Order of two Bloch levels at Γ in an orthorhombic lattice with space group Pbca

A particle in the infinite continuum has H = −∇² + V, with

V = 1.5 C₁ + 1.5 C₂ + 1.5 C₃
C₁ = cos x cos y cos z
C₂ = sin 2x sin y
C₃ = sin x sin 2z

The coordinates are the phases bᵢ·r of the cell's reciprocal basis, so ∇² = ∂x² + 1.5∂y² + 2∂z², with energies in units of ħ²b₁²/2m. Reciprocal vectors G = (h, j, l) have integer entries, and |G|² = h² + 1.5j² + 2l².

At Bloch vector k = (0, 0, 0), sector A is even under (x, y, z) → (−x + π, y + π, z) and (x, −y + π, z + π), and odd under (x + π, y, −z + π). Sector B is even under (−x, y + π, −z + π), and odd under (−x + π, y + π, z) and (x + π, −y + π, −z). Bound their lowest levels, E_A and E_B, and Δ = E_B − E_A.

Bounds are rounded outwards (lower ones down, upper ones up). Percentages and bounds on Δ come from the printed numbers.

Term by term V ≥ −(1.5×1 + 1.5×1 + 1.5×1) = −4.5, and subdividing the cell proves V ≥ v = −2.79.

Sector A has symmetrized waves of kinetic energy 1, 2.5, 4.5, …, of which twelve are needed.

function | kinetic energy t | mean square
f₁ = sin x | 1 | 1/2
f₂ = cos x sin y | 2.5 | 1/4
f₃ = sin x cos 2y | 7 | 1/4
f₄ = sin 2x cos y cos z | 7.5 | 1/8
f₅ = sin 2y cos z | 8 | 1/4
f₆ = sin 2z | 8 | 1/2
f₇ = sin 3x | 9 | 1/2
f₈ = cos 3x sin y | 10.5 | 1/4
f₉ = cos 2x sin 2y cos z | 12 | 1/8
f₁₀ = cos 2x sin 2z | 12 | 1/4
f₁₁ = sin 2x sin y sin 2z | 13.5 | 1/8
f₁₂ = sin 3x cos 2y | 15 | 1/4

C₁f₁ = (1/2) f₄
C₂f₁ = (1/2) f₂ − (1/2) f₈
C₃f₁ = (1/2) f₆ − (1/2) f₁₀
Vf₁ = 0.75 f₂ + 0.75 f₄ + 0.75 f₆ − 0.75 f₈ − 0.75 f₁₀
C₁f₂ = (1/4) f₅ + (1/4) f₉
C₂f₂ = (1/4) f₁ − (1/4) f₃ + (1/4) f₇ − (1/4) f₁₂
C₃f₂ = (1/2) f₁₁
Vf₂ = 0.375 f₁ − 0.375 f₃ + 0.375 f₅ + 0.375 f₇ + 0.375 f₉ + 0.75 f₁₁ − 0.375 f₁₂

So f₁ has energy θ = 1, and squared couplings (after normalization) w₂ = 0.75²/2 = 0.28125, w₄ = 0.75²/4 = 0.140625, w₆ = 0.75² = 0.5625, w₈ = 0.75²/2 = 0.28125 and w₁₀ = 0.75²/2 = 0.28125. Orthogonal to f₁ and f₂, H ≥ t + v ≥ 4.5 − 2.79 = 1.71. So E = 0.6 is a lower bound if the Schur complement of H − E on f₁ and f₂ is nonnegative. Each other function lowers that by at most the product of its couplings over t + v − E, which leaves 1/2 × [[a, b], [b, c]], with
a = 0.4 − 0.140625/4.11 − 0.5625/4.61 − 0.28125/7.11 − 0.28125/8.61 ≥ 0.171
c = 0.95 − 0.0703125/3.61 − 0.0703125/4.61 − 0.140625/5.61 − (9/256)/8.61 − 0.140625/10.11 − 0.0703125/11.61 ≥ 0.866
b = 0.375
As a > 0 and ac ≥ b², E_A ≥ 0.6. From above, f₁ + u f₂ has energy (1 + 0.75 u + 1.25 u²)/(1 + 0.5 u²), and u = −0.45 gives E_A ≤ 0.84.

Sector B starts at t = 1, 2.5, 3.5, …, of which twelve are needed.

function | t | mean square
g₁ = cos x | 1 | 1/2
g₂ = sin x sin y | 2.5 | 1/4
g₃ = cos y cos z | 3.5 | 1/4
g₄ = cos x cos 2y | 7 | 1/4
g₅ = cos 2x cos y cos z | 7.5 | 1/8
g₆ = cos 3x | 9 | 1/2
g₇ = sin y sin 2z | 9.5 | 1/4
g₈ = sin 3x sin y | 10.5 | 1/4
g₉ = sin 2x sin 2y cos z | 12 | 1/8
g₁₀ = sin 2x sin 2z | 12 | 1/4
g₁₁ = cos 2x sin y sin 2z | 13.5 | 1/8
g₁₂ = cos 3x cos 2y | 15 | 1/4

C₁g₁ = (1/2) g₃ + (1/2) g₅
C₂g₁ = (1/2) g₂ + (1/2) g₈
C₃g₁ = (1/2) g₁₀
Vg₁ = 0.75 g₂ + 0.75 g₃ + 0.75 g₅ + 0.75 g₈ + 0.75 g₁₀
C₁g₂ = (1/4) g₉
C₂g₂ = (1/4) g₁ − (1/4) g₄ − (1/4) g₆ + (1/4) g₁₂
C₃g₂ = (1/2) g₇ − (1/2) g₁₁
Vg₂ = 0.375 g₁ − 0.375 g₄ − 0.375 g₆ + 0.75 g₇ + 0.375 g₉ − 0.75 g₁₁ + 0.375 g₁₂

Here θ = 1, and w₂ = 0.75²/2 = 0.28125, w₃ = 0.75²/2 = 0.28125, w₅ = 0.75²/4 = 0.140625, w₈ = 0.75²/2 = 0.28125 and w₁₀ = 0.75²/2 = 0.28125. Keeping g₁ and g₂, with E = 0.2 below 3.5 − 2.79:
a = 0.8 − 0.28125/0.51 − 0.140625/4.51 − 0.28125/7.51 − 0.28125/9.01 ≥ 0.148
c = 1.15 − 0.0703125/4.01 − 0.140625/6.01 − 0.28125/6.51 − (9/256)/9.01 − 0.140625/10.51 − 0.0703125/12.01 ≥ 1.042
b = 0.375
As a > 0 and ac ≥ b², E_B ≥ 0.2. From above, g₁ + u g₂ has energy (1 + 0.75 u + 1.25 u²)/(1 + 0.5 u²), and u = −0.45 gives E_B ≤ 0.84.

So far −0.64 ≤ Δ ≤ 0.24, which leaves the order open. Now let P project on a sector's n functions of least kinetic energy, listed above or not. Ritz's upper bound ignores the rest. Schur's lower bound keeps the couplings to them, but lowers V to −2.79 among them. Aronszajn's lowers W = V + 2.79 ≥ 0 to WP(PWP)⁻¹PW, and also bounds the second level, which Temple's inequality needs.

sector | n | Ritz (upper) | Schur | Aronszajn | Temple | (upper − best lower)/splitting | time
A | 1 | 1.00 | −0.51 | −0.40 | no bound | 5549% | 5 ms
A | 3 | 0.84 | 0.60 | 0.62 | 0.04 | 872% | 3 ms
A | 7 | 0.737 | 0.657 | 0.661 | 0.384 | 301% | 4 ms
A | 16 | 0.6799 | 0.6783 | 0.6783 | 0.6663 | 6.3% | 6 ms
A | 36 | 0.67894 | 0.67852 | 0.67853 | 0.67324 | 1.6% | 12 ms
A | 80 | 0.6785742 | 0.6785648 | 0.6785649 | 0.6783816 | 0.037% | 20 ms
A | 176 | 0.67856553 | 0.67856549 | 0.67856549 | 0.67856428 | 0.00016% | 75 ms
B | 1 | 1.00 | −0.53 | −0.41 | no bound | 5588% | 4 ms
B | 3 | 0.74 | 0.61 | 0.62 | −0.10 | 476% | 4 ms
B | 9 | 0.716 | 0.633 | 0.638 | 0.337 | 309% | 5 ms
B | 20 | 0.65412 | 0.65322 | 0.65324 | 0.64458 | 3.5% | 7 ms
B | 44 | 0.653422 | 0.653326 | 0.653327 | 0.651923 | 0.38% | 11 ms
B | 98 | 0.65333451 | 0.65333417 | 0.65333417 | 0.65332540 | 0.0013% | 30 ms

Hence −0.02523136 ≤ Δ ≤ −0.02523098, and B is lower. Among all the levels at this k (uncertified), E_A is band 3 and E_B is band 2.

First-order perturbation theory gives Δ = 0, missing the splitting. Second order gives 1 − 0.28125/1.5 − 0.140625/6.5 − 0.5625/7 − 0.28125/9.5 − 0.28125/11 ≈ 0.6553 for A, which is provably too low, by about 92% of |Δ|. For B it gives 1 − 0.28125/1.5 − 0.28125/2.5 − 0.140625/6.5 − 0.28125/9.5 − 0.28125/11 ≈ 0.6232, which is provably too low, by about 119% of |Δ|.

Against E_A ≈ 0.6786, at n = 7 the Ritz value, 0.7369, is 0.0583 too high and the Schur bound, 0.6578, is 0.0208 too low. The omitted part of the state has mean kinetic energy 11 and mean potential −0.1 (uncertified), where the bound assumes −2.79. Giving every omitted function the least of their kinetic energies, 9, makes the Schur bound 0.6259, which multiplies its error by 2.5. Using the floor −4.5 instead makes the Schur bound 0.6350, which multiplies its error by 2.1.